Bottom of the lowest band, from local energies, in a one-dimensional lattice with a centre of inversion

A particle in the infinite continuum has H = −∇² + V, where

V = −20 C₁ + 15 C₂ + 10 C₃
C₁ = cos 3x
C₂ = cos 5x
C₃ = cos 6x

Here x is the position times the lattice's wave number b, and energies are in units of ħ²b²/2m. Bound the least energy E₀, which is measured from V's mean.

Bounds are rounded outwards (lower ones down, upper ones up). Percentages come from the printed numbers.

Term by term V ≥ −(20×1 + 15×1 + 10×1) = −45, and subdividing the cell proves V ≥ v = −28.7. To improve on E₀ ≥ −28.7, write H = (∇ + ∇S)†·(∇ + ∇S) + ε, with S real and periodic. Here ε = V + ∇²S − |∇S|² is the local energy of exp(−S). The first term is nonnegative and annihilates exp(−S), so min ε ≤ E₀ ≤ max ε (Barta).

Build S from C₁, C₂ and C₃. Each symmetrized wave C below has −∇²C = tC, so its coefficient in ∇Cᵢ·∇Cⱼ is that in CᵢCⱼ times (tᵢ + tⱼ − t)/2.

wave | t | size at most
C₁ | 9 | 1
C₂ | 25 | 1
C₃ | 36 | 1
C₄ = cos x | 1 | 1
C₅ = cos 2x | 4 | 1
C₆ = cos 8x | 64 | 1
C₇ = cos 9x | 81 | 1
C₈ = cos 10x | 100 | 1
C₉ = cos 11x | 121 | 1
C₁₀ = cos 12x | 144 | 1

C₁² = 1/2 + (1/2) C₃, so |∇C₁|² = 9/2 − (9/2) C₃
C₁C₂ = (1/2) C₅ + (1/2) C₆, so ∇C₁·∇C₂ = (15/2) C₅ − (15/2) C₆
C₁C₃ = (1/2) C₁ + (1/2) C₇, so ∇C₁·∇C₃ = 9 C₁ − 9 C₇
C₂² = 1/2 + (1/2) C₈, so |∇C₂|² = 25/2 − (25/2) C₈
C₂C₃ = (1/2) C₄ + (1/2) C₉, so ∇C₂·∇C₃ = 15 C₄ − 15 C₉
C₃² = 1/2 + (1/2) C₁₀, so |∇C₃|² = 18 − 18 C₁₀

For S = s₁C₁ + s₂C₂ + s₃C₃, ε has mean −4.5 s₁² − 12.5 s₂² − 18 s₃², and its terms include C₁ times −20 − 9 s₁ − 18 s₁s₃, C₂ times 15 − 25 s₂ and C₃ times 10 − 36 s₃ + 4.5 s₁².

The coefficients −20/9, 0.6 and 5/18 would make ∇²S cancel V. Tuned for a term-by-term estimate, S = −0.6 C₁ + 0.32 C₃ gives
ε = −3.4632 − 11.144 C₁ + 15 C₂ + 0.1 C₃ − 3.456 C₇ + 1.8432 C₁₀.
The waves add up to at most 31.55 in size, so E₀ ≥ −35.1, which is no better than v.

Tuned for the true minimum, S = −0.48 C₁ + 0.4 C₂ + 0.16 C₃ gives
ε = −3.4976 − 14.2976 C₁ + 5 C₂ + 5.2768 C₃ − 1.92 C₄ + 2.88 C₅ − 2.88 C₆ − 1.3824 C₇ + 2 C₈ + 1.92 C₉ + 0.4608 C₁₀.
Subdivision proves −17.3 ≤ ε ≤ 23 everywhere.

Since min ε is concave in S, it can be maximized numerically, and then proved by subdivision. The listed waves join S in order of their terms' sizes in the last ε above. The shortfall is measured from the upper end of −15.0577 ≤ E₀ ≤ −15.0576, which Ritz's method and a Schur complement give in 54 fully symmetric functions (the ground state is positive, so it has that symmetry).

waves in S | rounded coefficients of C₁, C₂, C₃ | E₀ ≥ | relative shortfall | time
C₁, C₂ and C₃ | −0.48, 0.39, 0.16 | −17.3 | 15% | 20 ms
+ C₅, C₆ | −0.90, 0.21, 0.14 | −15.91 | 5.7% | 29 ms
+ C₄, C₈, C₉ | −0.92, 0.24, 0.17 | −15.41 | 2.3% | 44 ms
+ C₇, C₁₀ | −1.1, 0.18, 0.25 | −15.137 | 0.53% | 86 ms

The dual of the first row minimizes the energy over densities subject only to the uncertainty relation ⟨−∇²⟩ ≥ (81/4) ⟨C₁⟩²/⟨9/2 − (9/2) C₃⟩ and those for other mixtures of C₁, C₂ and C₃. These means are uncertified:

mean of | relaxed density | ground state
C₁ | 0.66 | 0.68
C₂ | −0.62 | −0.58
C₃ | 0.12 | 0.14
−∇² | 4.1 | 5.8

Second-order perturbation theory gives −20²×(1/2)/9 − 15²×(1/2)/25 − 10²×(1/2)/36 ≈ −28.11, which is provably too low, by about 87% of |E₀|.